Two qubits with XY exchange, and two modes with anisotropic and transverse coupling

With Pauli matrices X, Y, Z and untruncated oscillators a and b, in units of a's quantum,
H = 0.5(Z₁ + Z₂) + 0.25(X₁X₂ + Y₁Y₂) + a†a + 2b†b + [(0.3X₂ + 0.15iY₂)a† + h.c.] + 0.4(X₁ − X₂)(b + b†).
Bound the ground energy E from below, by sums of squares and by constraints on the ground state's moments.

Bounds are rounded outwards (lower ones down, upper ones up). Gaps and percentages come from the printed numbers, unless stated otherwise.

H is real and commutes with Z₁Z₂(−1)^(a†a + b†b). A Ritz state with up to 6 quanta gives E ≤ −1.24926614, which is S ≈ 0.249 below the uncoupled level at −1.000. Dropping the squares A†A with A = 0.3X₂ + 0.15iY₂ + a and 2A†A with A = 0.2(X₁ − X₂) + b leaves −0.2725 + 0.5Z₁ + 0.59Z₂ + 0.41X₁X₂ + 0.25Y₁Y₂, so E ≥ −1.3742, a gap of 0.50 S.

Any other squares A†A may be dropped too, if what remains acts on the qubits alone. Letting A combine a, a†, b, b† and qubit operators of the same symmetry gives −1.2566, closing 94% of that gap. Further terms in A, the best pair first, with the runners-up in brackets:
Z₂a and Z₂a†: −1.2505, 99% closed (in their place, the pair with Z₁Z₂a would reach about −1.2510 and that with X₁X₂a −1.2527).
Z₁Z₂b and Z₁Z₂b†: −1.24996, 99% closed (in their place, the pair with Z₁b would reach about −1.24998 and that with X₁X₂a −1.25001).

Pruned and rounded, such a certificate is H = R + Σ Qᵢⱼvᵢ†vⱼ, with Q positive semidefinite and given by its lower triangle:
v = (X₁, iY₁, X₂, iY₂, a, a†, b, b†, Z₂a, Z₂a†),
Q = [0.345; −0.25, 0.224; 0.125, −0.147, 0.345; −0.142, 0.125, −0.259, 0.3; −0.003, −0.001, −0.034, 0.04, 0.024; 0.003, −0.001, 0.033, −0.034, −0.006, 0.006; 0.37, −0.035, −0.371, 0.033, 0.009, −0.012, 1.977; 0.03, −0.035, −0.029, 0.033, 0.012, −0.009, 0, 0.023; 0.034, 0.026, 0.007, 0.234, 0.009, −0.011, −0.012, −0.008, 0.951; −0.034, 0.026, −0.069, 0.067, 0.011, −0.009, 0.008, 0.012, 0.006, 0.019].
Expanding reproduces H's terms with oscillators, for example:
X₂a: −0.034 + 0.033 + 0.234 + 0.067 = 0.3
iY₂a: −0.007 − 0.069 − 0.04 − 0.034 = −0.15
X₁b: 0.37 + 0.03 = 0.4
X₂b: −0.371 − 0.029 = −0.4
a†a: 0.024 + 0.006 + 0.951 + 0.019 = 1
b†b: 1.977 + 0.023 = 2
X₁a: −0.003 + 0.003 = 0
iY₁a: 0.001 − 0.001 = 0
iY₁b: 0.035 − 0.035 = 0
iY₂b: −0.033 + 0.033 = 0
What remains is R = −1.262, so E ≥ −1.262. This short version closes 90% of the first gap.

Allowing every A that is linear in the oscillators is the same as minimizing ⟨H⟩ over moments of degree 2 with all ⟨A†A⟩ ≥ 0, and gives −1.2492736. An eigenstate also has ⟨[H, O]⟩ = 0, which that optimum violates. For example, with shares from unrounded bounds:
[H, X₁Z₂b] = −0.4Z₂ + 0.4iX₁Y₂ − 0.5iY₂b − 2X₁Z₂b + iY₁Z₂b + 0.3(X₁X₂ab − X₁X₂a†b) − 0.6i(X₁Y₂ab + X₁Y₂a†b) + 0.8i(X₁Y₂b² + X₁Y₂b†b) has the mean 2.0e-4. Imposed alone, it closes under 1% of what is left.
A ground state has ⟨O†[H, O]⟩ ≥ 0 as well, since O cannot lower its energy. The cases that limit the fourth moments are
O = a²: ⟨0.6X₂a†²a + 0.3iY₂a†²a + 2a†²a²⟩ ≤ 0.
O = ab: ⟨0.4(X₁a†b†a − X₂a†b†a) + 0.3X₂a†b†b + 0.15iY₂a†b†b + 3a†b†ab⟩ ≤ 0.
O = b²: ⟨0.8(X₁b†²b − X₂b†²b) + 4b†²b²⟩ ≤ 0.

In the table O runs over the products whose commutator fits the degree, and ⟨Oᵢ†[H, Oⱼ]⟩ is a positive matrix.
constraints | moments | lower bound | gap/S | time
degree 2: squares | 65 | −1.2492736 | 3.0e-5 | 10 ms
and [H, O] | 65 | −1.2492719 | 2.3e-5 | 20 ms
and O†[H, O] | 65 | −1.2492719 | 2.3e-5 | 50 ms
degree 4: squares alone | 291 | −1.2492736 | 3.0e-5 | 0.1 s
and O†[H, O] for O = a², ab, b² | 291 | −1.24926632 | 7.2e-7 | 0.1 s
and [H, O] | 291 | −1.24926624 | 4.0e-7 | 0.2 s
and O†[H, O] | 291 | −1.24926617 | 1.2e-7 | 1 s
Squares of degree 4 alone gain nothing, as their quartic terms cannot cancel. The solver's residuals are bounded with the ground state's ‖aᵏψ‖ ≤ 0.45ᵏ and ‖bᵏψ‖ ≤ 0.4ᵏ, which follow from taking those powers for O. Maximizing ⟨H⟩ under the last row's constraints gives E ≤ −1.2492650 with no trial state.

With ⟨H⟩ held below the Ritz bound, the sixth row encloses these moments of the equal mixture of ground states:
moment | first row's optimum (uncertified) | proved
⟨Z₁⟩ | −0.918 | [−0.9184, −0.9183]
⟨Z₂⟩ | −0.832 | [−0.8321, −0.8320]
⟨X₁X₂⟩ | −0.217 | [−0.2169, −0.2168]
⟨Y₁Y₂⟩ | 0.039 | [0.0393, 0.0394]
⟨X₂a⟩ | −0.239 | [−0.2393, −0.2392]
⟨iY₂a⟩ | 0.196 | [0.1956, 0.1957]
⟨X₁b⟩ | −0.203 | [−0.2031, −0.2030]
⟨X₂b⟩ | 0.202 | [0.2022, 0.2023]
⟨a²⟩ | 0.042 | [0.0424, 0.0425]